Bounds on the magnetization of the Emery model on the CuO chain

Spin-½ holes move on an infinite one-dimensional lattice with sites A and B in each cell. A is copper, and the rest oxygen. Each cell's bonds, with the far end's cell offset in brackets, are A–B, B–A(1). Each site has two bonds.

  H = −Σ_bonds t T_ij + Σ_sites [U d_i + ε n_i],

with T_ij = Σ_σ (c†_iσ c_jσ + h.c.), n_i = n_i↑ + n_i↓ and d_i = n_i↑ n_i↓. Here t = 1; U = 6, ε = 0 on A; U = 3, ε = 1 on B. There are n = 1/2 holes per site, or 1 per cell. Let m be twice the total Sᶻ per site, and e(m) the lowest energy per site at that m. How large can m be in a ground state, with and without a field term −b m?

Bounds are rounded outwards (lower ones down, upper ones up), the lines' intercepts down and trial values Φ up; a tiny safety margin can shift even round values. Percentages come from the printed numbers, and the percentage of saturation is rounded up.

Lower bounds come from Anderson's argument. In a symmetry-averaged state equivalent terms have equal means, so one cell of H − μ Σ n_i − 2bSᶻ has the same mean as any cluster operator h with the same total coefficient for each type of term. That mean is at least the lowest level of h over all particle numbers. The coefficients are optimized on the sites A0 B0 A1 B1, and then on A0 B0 A1 B1 A2 B2 A3, there with T_ij and S_i·S_j allowed on further pairs (S_i the spin at i), in 3 s a point. Sites are named by position, so B1 is site B of cell 1. Upper bounds are from matrix-product states of bond dimension up to 56. The gap between the two is given relative to the energy 0.5376 that the lowest trial state gains over uncorrelated sites, filled at random so as to minimize just the on-site terms. These have energy 0.

At m = 1/10, with sites numbered from 1 as listed, the coefficients on four sites, at μ = −0.26 and b = 0.23, round to
  h = −0.63 T_12 − 0.98 T_23 − 0.39 T_34 + 1.37 d_1 + 4.63 d_3 + 2.88 d_2 + 0.12 d_4 + 1.11 n_2 + 0.15 n_4 + 0.12 n_1 + 0.14 n_3 − 0.22 Sᶻ_1 − 0.24 Sᶻ_3 − 0.26 Sᶻ_2 − 0.2 Sᶻ_4.
With 0, 1, 2, … holes the lowest levels are about 0.00, −0.85, −0.991, −0.971, −0.54, 0.37, 2.27, 6.43, 12.04. The proved minimum gives e ≥ [−0.9913 − 0.26 + 0.23 × 0.2]/2 ≥ −0.6027. A separate certificate, not shown, has less rounded coefficients, and its own minimum over all particle numbers gives −0.6022.

At m = 1/3, the coefficients on four sites, at μ = −0.27 and b = 0.26, round to
  h = −0.66 T_12 − 0.98 T_23 − 0.36 T_34 + 1.19 d_1 + 4.81 d_3 + 3.19 d_2 − 0.19 d_4 + 1.06 n_2 + 0.21 n_4 + 0.22 n_1 + 0.05 n_3 − 0.23 Sᶻ_1 − 0.29 Sᶻ_3 − 0.34 Sᶻ_2 − 0.18 Sᶻ_4.
The levels are about 0.00, −0.92, −0.993, −0.983, −0.71, 0.10, 2.00, 6.29, 12.08. The proved minimum gives e ≥ [−0.9935 − 0.27 + 0.26 × 2/3]/2 ≥ −0.5451. A separate certificate with less rounded coefficients gives −0.5449.

The table's other lower bounds, including all those on 7 sites, come from separate certificates that are not shown. Unless stated otherwise, what follows uses the better lower bound in each row. Full polarization is m = 1/2. Each certificate holds at every m, as a line of slope b below e(m).
m | lower bound, 4 sites | lower bound, 7 sites | upper bound | gap | the better bound's line
0 | −0.6241 | −0.5558 | −0.5376 | 3.4% | −0.5558
1/10 | −0.6022 | −0.5504 | −0.5328 | 3.3% | −0.5617 + 0.113m
1/6 | −0.5866 | −0.5414 | −0.5250 | 3.1% | −0.5673 + 0.155m
1/4 | −0.5662 | −0.5256 | −0.5108 | 2.8% | −0.5831 + 0.23m
3/10 | −0.5535 | −0.5137 | −0.5004 | 2.5% | −0.5902 + 0.255m
1/3 | −0.5449 | −0.5048 | −0.4929 | 2.2% | −0.5962 + 0.274m
1/2 | −0.5001 | −0.4572 | −0.4514 | 1.1% | –
At full polarization any large enough b will do, so no line is listed.

Without a field, no line may lie above a trial energy at the ground state's m. Here the state with m = 0 reaches −0.5376, so m ≤ (−0.5376 + 0.5673)/0.155 ≤ 0.20. That is 40% of saturation at most. By convexity and spin reversal e(0) is the minimum, so full polarization costs at least −0.4572 + 0.5376 = 0.0804 and at most −0.4514 + 0.5558 = 0.1044 per site. To beat the state with m = 3/10, saturation needs b ≥ (−0.4572 + 0.5004)/0.2 ≥ 0.216.

In a field, m minimizes e − bm. A line a + sm and a trial value Φ of e − bm then require a + (s − b)m ≤ Φ.
  At b = 0.06 the state with m = 1/10 reaches −0.5388, so m ≤ (−0.5388 + 0.5831)/(0.23 − 0.06) ≤ 0.27.
  At b = 0.1 the state with m = 1/10 reaches −0.5428, so m ≤ (−0.5428 + 0.5902)/(0.255 − 0.1) ≤ 0.31.
  At b = 0.16 the state with m = 1/6 reaches −0.5516, so m ≤ (−0.5516 + 0.5962)/(0.274 − 0.16) ≤ 0.40.
  At b = 0.22 the state with m = 3/10 reaches −0.5664, so m ≥ (−0.5664 + 0.5558)/(0 − 0.22) ≥ 0.04.

Convexity also brackets the field that holds a given m between chords (lower limits under 0.01 are left out):
  m = 1/10: b ≤ (−0.4929 + 0.5504)/(7/30) ≤ 0.25
  m = 1/6: b ≤ (−0.4514 + 0.5414)/(1/3) ≤ 0.27
  m = 1/4: b ≥ (−0.5256 + 0.5376)/0.25 ≥ 0.04 and b ≤ (−0.4514 + 0.5256)/0.25 ≤ 0.30
  m = 3/10: b ≥ (−0.5137 + 0.5328)/0.2 ≥ 0.09 and b ≤ (−0.4514 + 0.5137)/0.2 ≤ 0.32
  m = 1/3: b ≥ (−0.5048 + 0.5250)/(1/6) ≥ 0.12 and b ≤ (−0.4514 + 0.5048)/(1/6) ≤ 0.33